Is there a bond in the 10lπ state of FH⁹⁺?

An electron in ℝ³ has H = −½Δ − 9/r_A − 1/r_B in atomic units, with A and B fixed R apart. In ξ = (r_A+r_B)/R and η = (r_B−r_A)/R, the level that becomes 10l in the united atom, 10lπ, has axial angular momentum m = 1, one node in ξ and 7 nodes in η. With its energy E(R), does W = E + 9/R have a well, or dip under its limit at infinite R?

Bounds are rounded outwards (lower ones down, upper ones up), with distances after "good to" rounded up. The percentage and the limit on t come from the printed numbers, and are rounded down.

The levels 3pπ, 4dπ, … differ only in η nodes and never cross. At large R the first 7 go to A's n = 3 to 9, so 10lπ ends at −81/200 on A, with n = 10 and parabolic numbers n₁ = 1, n₂ = 7. There W ≈ −0.4050 + 8/R − 10/R² − 650/(9R³) (uncertified), which repels at long range through the charges 1 and 8 of the fragments.

With E = −2p²/R², 2r_Ar_B(H−E) is the sum of X = −∂(ξ²−1)∂ + 1/(ξ²−1) + p²(ξ²−1) − 10Rξ on ξ > 1 and Y = −∂(1−η²)∂ + 1/(1−η²) + p²(1−η²) − 8Rη on |η| < 1. X's second eigenvalue α and Y's eighth β grow with p and cancel at the level, so 10lπ lies above a trial energy exactly when α + β > 0 there. On Laguerre and Legendre series, X and Y are diagonal plus a sum of squares. Dropping the squares beyond a cut gives exact floors under α and β, and zeroing the coefficients beyond it gives ceilings. At R = 24, cuts at N Laguerre and L Legendre terms give:
N | L | W ≥ | W ≤ | above −81/200?
3 | 13 | −0.771 | −0.015 | undecided
3 | 15 | −0.381 | −0.046 | yes
3 | 17 | −0.219 | −0.072 | yes
4 | 19 | −0.112 | −0.089 | yes
4 | 21 | −0.099 | −0.093 | yes
5 | 24 | −0.095 | −0.094 | yes

By the virial theorem the product RE falls as R grows, with slope −⟨−½Δ⟩. So a floor under E at R keeps W ≥ −81/200 inwards as far as (RE + 9)/(−81/200). From R = 100:
E(100) ≥ −0.417, so RW ≥ 100×(−0.417) + 9 = −32.7, good to 81.
E(81) ≥ −0.42, so RW ≥ 81×(−0.42) + 9 = −25.02, good to 62.
E(62) ≥ −0.425, so RW ≥ 62×(−0.425) + 9 = −17.35, good to 43.
E(43) ≥ −0.435, so RW ≥ 43×(−0.435) + 9 = −9.705, good to 24.
E(24) ≥ −0.47, so RW ≥ 24×(−0.47) + 9 = −2.28, good to 6.
E(6) ≥ −0.515, so RW ≥ 6×(−0.515) + 9 = 5.91, which isn't negative.
These 6 steps (70 ms) prove W ≥ −81/200 for all R ≤ 100. They exclude neither a well above −81/200 nor one beyond 100. The 8/R alone would allow steps of 8/(81/200) ≈ 19.8; the first is 19, and the shortest but the last 18.

At R = 24, E ≤ −0.4696 lies at least 0.0646 under −81/200, which is at least 17.2% of the repulsion 9/24. Multiplying both charges by t and dividing R by t multiplies E by t² and the repulsion by t³, so 10lπ would dip under its limit for t < 0.172.